Matching powers in a factorization for a five-term power-law potential in three dimensions

(a) A particle in three dimensions has H = −∇² + V with V = r⁴/4 − 3r³/2 + 21r²/4 − 13r − 24/r (ħ²/2m = 1). E₀ is its lowest energy with angular momentum ℓ = 3. Choose the factorization so as to cancel as much of V as possible. Does it give E₀ exactly?
(b) As in (a), with V = r⁴ − 3r³ + 33r²/4 − 18r − 24/r.
(c) As in (a), with V = 9r⁴/4 − 9r³/2 + 45r²/4 − 23r − 24/r.

Bounds are rounded outwards (lower ones down, upper ones up). Gaps and percentages come from the rounded numbers as printed.

(a) Writing ψ = r³Yf(r), with Y a spherical harmonic, makes f a radial function in 9 dimensions, with ∇²f = f″ + 8f′/r and weight r⁸.

For real W(r), integrating ‖f′ + Wf‖² by parts gives H = A†A + U, with A = d/dr + W and U = V + div W − W², where div W = W′ + 8W/r (it is enough to treat f that vanish near r = 0). As A†A ≥ 0, E₀ ≥ inf U, and a number lies under U if the difference can be written with no negative term. Take W = ar² + br + k, and cancel the coefficients in U of
  r⁴: 1/4 − a² = 0, take a = 1/2
  r³: −2ab − 3/2 = −b − 3/2 = 0, so b = −3/2
  r²: −2ak − b² + 21/4 = 3 − k = 0, so k = 3

With W = r²/2 − 3r/2 + 3,
  div W = 5r − 27/2 + 24/r and W² = r⁴/4 − 3r³/2 + 21r²/4 − 9r + 9
  U = r − 45/2
  U + 45/2 = r ≥ 0
so E₀ ≥ −45/2 = −22.5, though not with equality, as U isn't constant.

It pays to cancel less. For W = 2r/3 + 5/(3r),
  div W = 6 + 35/(3r²) and W² = 4r²/9 + 20/9 + 25/(9r²)
  U = r⁴/4 − 3r³/2 + 173r²/36 − 13r + 34/9 − 24/r + 80/(9r²)
  r²(U + 167/8) = r⁶/4 − 3r⁵/2 + 173r⁴/36 − 13r³ + 1775r²/72 − 24r + 80/9 = (r − 1)²[(r − 2)²(r²/4 + 5/9) + (r − 7/3)² + 5/63] + (289/504)(r − 24/17)² ≥ 0
so E₀ ≥ −167/8 > −20.88.

Upper bound. The mean energy of any trial state is at least E₀. The state f = e^(−a²r²/2) has ⟨rⁿ⁺²⟩/⟨rⁿ⟩ = (n + 9)/(2a²) and ⟨r⟩ = 128/(35√π·a), and kinetic energy 9a²/2. So ⟨H⟩ = 9a²/2 + 99/(16a⁴) − 192/(7√π·a³) + 189/(8a²) − 1664/(35√π·a) − 768a/(35√π), which has a minimum near a = 1.08, and a = 9/8 gives E₀ ≤ 729/128 + 2816/729 − 32768/(1701√π) + 56/3 − 13312/(315√π) − 864/(35√π) < −20.41.

So −20.88 ≤ E₀ ≤ −20.41, a gap of 8.4% of the kinetic energy (5.61). Numerically (uncertified) E₀ ≈ −20.561. On the same scale the lower bounds −22.50 and −20.88 miss it by 35% and 5.7%, and the upper by 2.7%.

(b) Take W = ar² + br + k, and cancel the coefficients in U of
  r⁴: 1 − a² = 0, take a = 1
  r³: −2ab − 3 = −2b − 3 = 0, so b = −3/2
  r²: −2ak − b² + 33/4 = 6 − 2k = 0, so k = 3

With W = r² − 3r/2 + 3,
  div W = 10r − 27/2 + 24/r and W² = r⁴ − 3r³ + 33r²/4 − 9r + 9
  U = r − 45/2
  U + 45/2 = r ≥ 0
so E₀ ≥ −45/2 = −22.5, though not with equality, as U isn't constant.

It pays to cancel less. For W = 3r/2 + 7/(6r),
  div W = 27/2 + 49/(6r²) and W² = 9r²/4 + 7/2 + 49/(36r²)
  U = r⁴ − 3r³ + 6r² − 18r + 10 − 24/r + 245/(36r²)
  r²(U + 431/20) = r⁶ − 3r⁵ + 6r⁴ − 18r³ + 631r²/20 − 24r + 245/36 = r⁴(r − 3/2)² + (15/4)(r² − 12r/5 + 13/10)² + (1/5)(r − 3/2)² + 13/720 ≥ 0
so E₀ ≥ −431/20 = −21.55.

Upper bound. The state f = e^(−a²r²/2) has ⟨rⁿ⁺²⟩/⟨rⁿ⟩ = (n + 9)/(2a²) and ⟨r⟩ = 128/(35√π·a), and kinetic energy 9a²/2. So ⟨H⟩ = 9a²/2 + 99/(4a⁴) − 384/(7√π·a³) + 297/(8a²) − 2304/(35√π·a) − 768a/(35√π), which has a minimum near a = 1.47, and a = 3/2 gives E₀ ≤ 81/8 + 44/9 − 1024/(63√π) + 33/2 − 1536/(35√π) − 1152/(35√π) < −20.98.

So −21.55 ≤ E₀ ≤ −20.98, a gap of 5.7% of the kinetic energy (9.94). Numerically (uncertified) E₀ ≈ −21.093. On the same scale the lower bounds −22.50 and −21.55 miss it by 14% and 4.6%, and the upper by 1.1%.

(c) Take W = ar² + br + k, and cancel the coefficients in U of
  r⁴: 9/4 − a² = 0, take a = 3/2
  r³: −2ab − 9/2 = −3b − 9/2 = 0, so b = −3/2
  r²: −2ak − b² + 45/4 = 9 − 3k = 0, so k = 3

With W = 3r²/2 − 3r/2 + 3,
  div W = 15r − 27/2 + 24/r and W² = 9r⁴/4 − 9r³/2 + 45r²/4 − 9r + 9
  U = r − 45/2
  U + 45/2 = r ≥ 0
so E₀ ≥ −45/2 = −22.5, though not with equality, as U isn't constant.

It pays to cancel less. For W = 9r/4 + 5/(6r),
  div W = 81/4 + 35/(6r²) and W² = 81r²/16 + 15/4 + 25/(36r²)
  U = 9r⁴/4 − 9r³/2 + 99r²/16 − 23r + 33/2 − 24/r + 185/(36r²)
  r²(U + 131/6) = 9r⁶/4 − 9r⁵/2 + 99r⁴/16 − 23r³ + 115r²/3 − 24r + 185/36 = (r − 4/3)²[r(r − 1/2)²(9r/4 + 15/4) + (75/8)(r − 97/180)² + 575/3456] + 1/324 ≥ 0
so E₀ ≥ −131/6 > −21.84.

Upper bound. The state f = e^(−a²r²/2) has ⟨rⁿ⁺²⟩/⟨rⁿ⟩ = (n + 9)/(2a²) and ⟨r⟩ = 128/(35√π·a), and kinetic energy 9a²/2. So ⟨H⟩ = 9a²/2 + 891/(16a⁴) − 576/(7√π·a³) + 405/(8a²) − 2944/(35√π·a) − 768a/(35√π), which has a minimum near a = 1.71, and a = 5/3 gives E₀ ≤ 25/2 + 72171/10000 − 15552/(875√π) + 729/40 − 8832/(175√π) − 256/(7√π) < −21.19.

So −21.84 ≤ E₀ ≤ −21.19, a gap of 4.9% of the kinetic energy (13.3). Numerically (uncertified) E₀ ≈ −21.293. On the same scale the lower bounds −22.50 and −21.84 miss it by 9.1% and 4.1%, and the upper by 0.77%.